Where are the electrons of Kr³⁰⁺?

Kr³⁰⁺ (carbon-like krypton) has 6 electrons and a fixed nucleus, with H = Σᵢ(−½∇ᵢ² − 36/rᵢ) + W (continuum, nonrelativistic, atomic units), where W sums 1/rᵢⱼ over 15 pairs. Let n count the electrons within R of the nucleus. Bound ⟨n⟩ in an exact ground state, of energy E, for R = 0.069, 0.16 and 0.21 bohr.

Bounds are rounded outwards (lower ones down, upper ones up). The gap and percentages come from the printed numbers.

The Hartree–Fock determinant 1s² 2s² 2p² ³P gives E ≤ −1829.6. So for any number t, a lower bound L on H + tn gives, in the ground state, t⟨n⟩ ≥ L − E ≥ L + 1829.6. Smearing the 6 electrons to Gaussians of width s lowers their repulsion, and their difference from a screening charge (charges q shaped like exp(−r²/a²)) has a positive Coulomb energy. Dropping that square gives Onsager's inequality W ≥ Σᵢu(rᵢ) − D, with u(r) = maxₛ[Σq erf(r/√(a² + s²))/r − 1/(√(2π)s)] and D = ΣΣqq′/√(π(a² + a′²)). That leaves independent electrons, whose lowest levels we add up. At t = 0, (q, a) = (1.47, 0.042), (1.95, 0.1), (2.58, 0.2) gives D ≤ 125.13 (the unrounded sum of self-energies near 20.5, 15.2, 13.3 and cross terms near 29.8, 20.9, 25.4). At a few radii, with one term for each Gaussian and the smeared electron's self-energy last, adding the terms as rounded:

r | best s | u(r) | screened charge 36 − ru
0.02 | 0.032 | 30.0 + 20.7 + 14.3 − 12.5 = 52.5 | 35.0
0.05 | 0.041 | 22.7 + 19.0 + 14.0 − 9.7 = 46.0 | 33.7
0.1 | 0.063 | 13.8 + 15.0 + 12.9 − 6.3 = 35.4 | 32.5
0.2 | 0.11 | 7.2 + 9.2 + 10.1 − 3.6 = 22.9 | 31.4
0.5 | 0.28 | 2.90 + 3.83 + 4.95 − 1.42 = 10.26 | 30.9

Lower bounds on the filled levels of −½∇² − 36/r + u are 1s² −600.27, 2s² −134.60, 2p² −131.39, so E ≥ −1732.52 − 125.13 ≥ −1857.7. That gap, 28.1 or 1.5% of the upper bound's size, gets divided by t, so t can't be small, while a large t distorts the atom.

The term tn is a barrier of radius R for t > 0, which bounds the count from below, and a well for t < 0, which bounds it from above. The screening is refitted each time. The table has the best t of a round series, and, if that gives information, a smaller and a larger one.

R | t | L | count
0.069 | 100 | −1661.5 | ≥ 1.68
0.069 | 200 | −1476.0 | ≥ 1.76
0.069 | 500 | −1042.5 | ≥ 1.57
0.069 | −70 | −2002.9 | ≤ 2.48
0.069 | −150 | −2190.2 | ≤ 2.41
0.069 | −300 | −2592.5 | ≤ 2.55
0.16 | 30 | −1738.8 | ≥ 3.02
0.16 | 70 | −1598.6 | ≥ 3.30
0.16 | 150 | −1371.9 | ≥ 3.05
0.16 | −30 | −1991.2 | ≤ 5.39
0.16 | −70 | −2190.7 | ≤ 5.16
0.16 | −150 | −2616.5 | ≤ 5.25
0.21 | 20 | −1757.8 | ≥ 3.59
0.21 | 50 | −1619.0 | ≥ 4.21
0.21 | 100 | −1431.6 | ≥ 3.98
0.21 | −70 | −2238.3 | ≤ 5.84
0.21 | −150 | −2698.7 | ≤ 5.80
0.21 | −300 | −3578.7 | ≤ 5.84

For the barrier of height 200 and radius 0.069, (q, a) = (1.47, 0.046), (2.13, 0.12), (2.39, 0.22) gives D ≤ 112.24 and, per electron, the lower bounds 1s² −437.83, 2s² −124.27, 2p² −119.75, so H + tn ≥ −1363.70 − 112.24 ≥ −1476.0. Hence ⟨n⟩ ≥ (−1476.0 + 1829.6)/200 ≥ 1.76.

For the well of depth 150 and radius 0.069, (q, a) = (1.46, 0.04), (2.19, 0.082), (2.32, 0.16) gives D ≤ 152.63 and, per electron, the lower bounds 1s² −725.36, 2p⁴ −146.70, so H + tn ≥ −2037.52 − 152.63 ≥ −2190.2. Hence ⟨n⟩ ≤ (−2190.2 + 1829.6)/(−150) ≤ 2.41.

Taking the best rows, and that the count lies between 0 and 6:

R | subshells with ⟨r⟩ < R | determinant's count | certified count | enclosed charge 36 − ⟨n⟩
0.069 | 1s | 2.00 | 1.76 to 2.41 | 33.59 to 34.24
0.16 | 1s 2p | 4.10 | 3.30 to 5.16 | 30.84 to 32.70
0.21 | 1s 2s 2p | 5.07 | 4.21 to 5.80 | 30.20 to 31.79

The intervals span 33%, 45% and 31% of the determinant's counts. On average at most 1.79 electrons lie beyond 0.21 bohr, and at least 0.20 do.